Ground-state bootstrap of a soft mode with two components

On the whole of ℝ², with ħ = 1, H = ½(p_x² + p_y²) + V and
  V = −0.25(x² + y²) + (x² + y²)² − 0.25x²y² + 0.1(x² + y²)³ − 3x².
Bound the ground energy E₀ on both sides.

Bounds, including derived ones, are rounded outwards (lower ones down, upper ones up). Widths, growth factors and percentages come from the printed numbers, and keep two significant digits.

Expanded, V = 0.1x⁶ + 0.3x⁴y² + 0.3x²y⁴ + 0.1y⁶ + x⁴ + 1.75x²y² + y⁴ − 3.25x² − 0.25y². The ground state is invariant under y → −y and x → −x. The partial derivatives of V are
  V_x = 0.6x⁵ + 1.2x³y² + 0.6xy⁴ + 4x³ + 3.5xy² − 6.5x
  V_y = 0.6x⁴y + 1.2x²y³ + 0.6y⁵ + 3.5x²y + 4y³ − 0.5y
Stationarity, ⟨[H, O]⟩ = 0, gives
  O = xp_x: ⟨p_x²⟩ = 0.6⟨x⁶⟩ + 1.2⟨x⁴y²⟩ + 0.6⟨x²y⁴⟩ + 4⟨x⁴⟩ + 3.5⟨x²y²⟩ − 6.5⟨x²⟩
  O = yp_y: ⟨p_y²⟩ = 0.6⟨x⁴y²⟩ + 1.2⟨x²y⁴⟩ + 0.6⟨y⁶⟩ + 3.5⟨x²y²⟩ + 4⟨y⁴⟩ − 0.5⟨y²⟩
So E₀ = ⟨ε⟩, with ε = 0.4x⁶ + 1.2x⁴y² + 1.2x²y⁴ + 0.4y⁶ + 3x⁴ + 5.25x²y² + 3y⁴ − 6.5x² − 0.5y².

Every state has ⟨O†O⟩ ≥ 0, and the ground state also has ⟨O†[H, O]⟩ ≥ 0, as O cannot lower its energy. For O = ∂_x + W, with a polynomial W, these are ⟨P⟩ ≥ 0 and ⟨N⟩ ≥ 0, where
  P = xV_x + W² − W_x, N = ½V_xx − 2WV_x + 0.5|∇W|², and likewise in the other variables.

From below:
  O = ∂_x + 0.4x³: P₁ = 0.76x⁶ + 1.2x⁴y² + 0.6x²y⁴ + 4x⁴ + 3.5x²y² − 7.7x²
  O = ∂_y + 1.7y + 0.6x²y + 0.4y³: P₂ = 0.96x⁴y² + 1.68x²y⁴ + 0.76y⁶ + 5.54x²y² + 5.36y⁴ − 0.6x² + 1.19y² − 1.7
  ε − 0.5P₁ − 0.5P₂ = 0.02x⁶ + 0.12x⁴y² + 0.06x²y⁴ + 0.02y⁶ + x⁴ + 0.73x²y² + 0.32y⁴ − 2.35x² − 1.095y² + 0.85
This equals −0.55 + Σ vᵀGv, where the positive pivots of G's Gaussian elimination show that it is a sum of squares:
  v = (y², x², 1), G = [0.314, 0.535, −0.6275; 0.535, 1, −1.175; −0.6275, −1.175, 1.4], pivots ≈ 0.31, 0.088, 0.019
  v = (xy², x³), G = [0.088, −0.035; −0.035, 0.02], pivots ≈ 0.088, 0.0061
  v = (y³, x²y, y), G = [0.02, −0.014, 0.003; −0.014, 0.19, −0.17; 0.003, −0.17, 0.16], pivots ≈ 0.020, 0.18, 0.0031
Hence E₀ ≥ −0.55.

From below:
  O = ∂_x − 1.1x + 1.1x³ + 0.76xy²: P₃ = 1.81x⁶ + 2.872x⁴y² + 1.1776x²y⁴ + 1.58x⁴ + 1.828x²y² − 8.59x² − 0.76y² + 1.1
  O = ∂_x − 0.97x + 1.1x³ + 0.46xy²: N₄ = −1.32x⁸ − 3.192x⁶y² − 2.424x⁴y⁴ − 0.552x²y⁶ − 7.636x⁶ − 9.052x⁴y² − 2.056x²y⁴ + 29.005x⁴ + 16.5112x²y² + 0.4058y⁴ − 9.811x² + 1.3038y² − 2.77955
  O = ∂_y + 1.5y + 0.66x²y + 0.59y³: P₅ = 1.0356x⁴y² + 1.9788x²y⁴ + 0.9481y⁶ + 5.48x²y² + 5.77y⁴ − 0.66x² − 0.02y² − 1.5
  O = ∂_y + 1.7y + 0.49x²y + 0.63y³: N₆ = −0.588x⁶y² − 1.932x⁴y⁴ − 2.1x²y⁶ − 0.756y⁸ − 5.47x⁴y² − 12.41x²y⁴ − 7.08y⁶ + 0.42005x⁴ − 8.2037x²y² − 9.68395y⁴ + 2.583x² + 10.913y² + 1.195
  ε − 0.61P₃ − 0.047N₄ − 0.51P₅ − 0.011N₆ = 0.06204x⁸ + 0.156492x⁶y² + 0.13518x⁴y⁴ + 0.049044x²y⁶ + 0.008316y⁸ − 0.345208x⁶ − 0.594462x⁴y² − 0.294382x²y⁴ − 0.005651y⁶ + 0.66834445x⁴ + 0.6543343x²y² + 0.14475085y⁴ − 0.490796x² − 0.2075216y² + 0.21149385
This equals 0.088 + Σ vᵀGv:
  v = (y⁴, x²y², x⁴, y², x², 1), G = [0.008316, −0.006978, −0.0004, −0.0028255, 0.004, −0.003; −0.006978, 0.19398, 0.067746, −0.151191, −0.23, 0.12; −0.0004, 0.067746, 0.06204, −0.067231, −0.172604, 0.083; −0.0028255, −0.151191, −0.067231, 0.15075085, 0.20716715, −0.1037608; 0.004, −0.23, −0.172604, 0.20716715, 0.50234445, −0.245398; −0.003, 0.12, 0.083, −0.1037608, −0.245398, 0.12349385], pivots ≈ 0.0083, 0.19, 0.038, 0.020, 0.0058, 0.0028
  v = (xy³, x³y), G = [0.063, −0.029; −0.029, 0.021], pivots ≈ 0.063, 0.0077
Hence E₀ ≥ 0.088.

From above:
  O = ∂_x − 6.4x + 4.4x³ + 3.5xy²: P₇ = 19.96x⁶ + 32x⁴y² + 12.85x²y⁴ − 52.32x⁴ − 41.3x²y² + 21.26x² − 3.5y² + 6.4
  O = ∂_x + 2x − 0.1xy²: N₈ = 0.12x⁶y² + 0.24x⁴y⁴ + 0.12x²y⁶ − 2.4x⁶ − 4x⁴y² − 1.7x²y⁴ − 14.5x⁴ − 13.48x²y² + 0.305y⁴ + 32x² + 1.55y² − 1.25
  O = ∂_y − 0.1y + 1.6x²y + 1.8y³: P₉ = 3.16x⁴y² + 6.96x²y⁴ + 3.84y⁶ + 3.18x²y² + 3.64y⁴ − 1.6x² − 5.89y² + 0.1
  O = ∂_y + 2.2y + 0.3x²y + 0.3y³: N₁₀ = −0.36x⁶y² − 1.08x⁴y⁴ − 1.08x²y⁶ − 0.36y⁸ − 4.74x⁴y² − 9.78x²y⁴ − 5.04y⁶ + 0.345x⁴ − 12.85x²y² − 15.395y⁴ + 2.41x² + 10.18y² + 2.17
  −ε − 0.0043P₇ − 0.203N₈ − 0.544P₉ − 0.381N₁₀ = 0.1128x⁶y² + 0.36276x⁴y⁴ + 0.38712x²y⁶ + 0.13716y⁸ + 0.001372x⁶ − 0.4387x⁴y² − 0.970215x²y⁴ − 0.56872y⁶ + 0.037031x⁴ + 0.82996x²y² + 0.82342y⁴ − 0.135228x² − 0.47402y² − 0.65494
This equals −0.8 + 0.001372x⁶ + Σ vᵀGv:
  v = (y⁴, x²y², y², x², 1), G = [0.13716, 0.19356, −0.28436, −0.049, 0.09; 0.19356, 0.36276, −0.4361075, −0.08935, 0.16; −0.28436, −0.4361075, 0.64342, 0.12498, −0.23701; −0.049, −0.08935, 0.12498, 0.037031, −0.067614; 0.09, 0.16, −0.23701, −0.067614, 0.14506], pivots ≈ 0.14, 0.090, 0.040, 0.0090, 0.018
  v = (x³y, xy), G = [0.1128, −0.13; −0.13, 0.26], pivots ≈ 0.11, 0.11
Hence E₀ ≤ 0.8.

Give weight 1 to x and y and weight 3 to each momentum. Both conditions, for all O up to a total weight, and stationarity, for products of two such O, form a semidefinite program in the moments. Its least and greatest ⟨H⟩ bound E₀, and its duals are checked exactly. The width between the bounds is relative to the zero-point energy, E₀ − min V ≈ 2.51.

constraints | free moments | lower | upper | width | seconds
⟨V⟩ with position moments only | 9 | −2.3190 | none | — | 0.02
weight 3, without ⟨O†[H, O]⟩ ≥ 0 | 9 | −0.46 | none | — | 0.02
weight 3 (12 operators) | 12 | −0.46 | 0.85 | 0.52 | 0.07
weight 4 (21 operators) | 21 | 0.123 | 0.48 | 0.14 | 0.08
weight 5 (33 operators) | 31 | 0.1813 | 0.33 | 0.059 | 0.1
weight 6 (51 operators) | 42 | 0.1868069 | 0.206 | 0.0076 | 0.3
weight 7 (75 operators) | 57 | 0.18681629 | 0.18681718 | 3.5×10⁻⁷ | 0.8
weight 8 (105 operators) | 75 | 0.18681646 | 0.18681647 | 4.0×10⁻⁹ | 2

Trial states give E₀ ≤ 0.214 (Hartree product) and E₀ ≤ 0.18681654 (44 oscillator states a variable). The bootstrap's upper bound passes the first at weight 6.

With constraints left out at weight 7, each bound's distance from the opposite end of the best interval, [0.18681646, 0.18681647], grows by the factor in brackets:

restriction | lower | upper
momenta appear in no product | 0.174 (×71000) | 0.61 (×5.9×10⁵)
no product of two momenta | 0.1868097 (×38) | 0.30 (×1.6×10⁵)
⟨O†O⟩ only without momenta | 0.1868097 (×38) | 0.18748 (×920)
⟨O†[H, O]⟩ ≥ 0 only to weight 6, stationarity kept | 0.1868153 (×6.5) | 0.186910 (×130)
no O of weight 7 acts on y | 0.1868123 (×23) | 0.1885 (×2300)

The same constraints bound other means. The further columns are uncertified.

mean of | certified at weight 7 | a loose optimum at weight 3, without ⟨O†[H, O]⟩ ≥ 0 | Hartree product state
x² | [0.66721, 0.66722] | 1.043 | 0.66
y² | [0.22295, 0.22296] | 0.21 | 0.21
x²y² | [0.12862, 0.12864] | 0.22 | 0.14
x⁴ | [0.87027, 0.87028] | 1.088 | 0.84
p_x² | [0.72641, 0.72642] | 0.71 | 0.72

The loose optimum has ⟨x⁴⟩/⟨x²⟩² = 1.00, as if |x| took a single value, while the true ratio is in [1.954, 1.955]. The variance of y is at least 0.222, so the dipole sum rule makes its polarizability at least 4 × 0.222² ≥ 0.197. A Gaussian with variances 0.42 and 0.23 gives E₀ ≤ 0.462, above the best upper bound by 11% of the zero-point energy.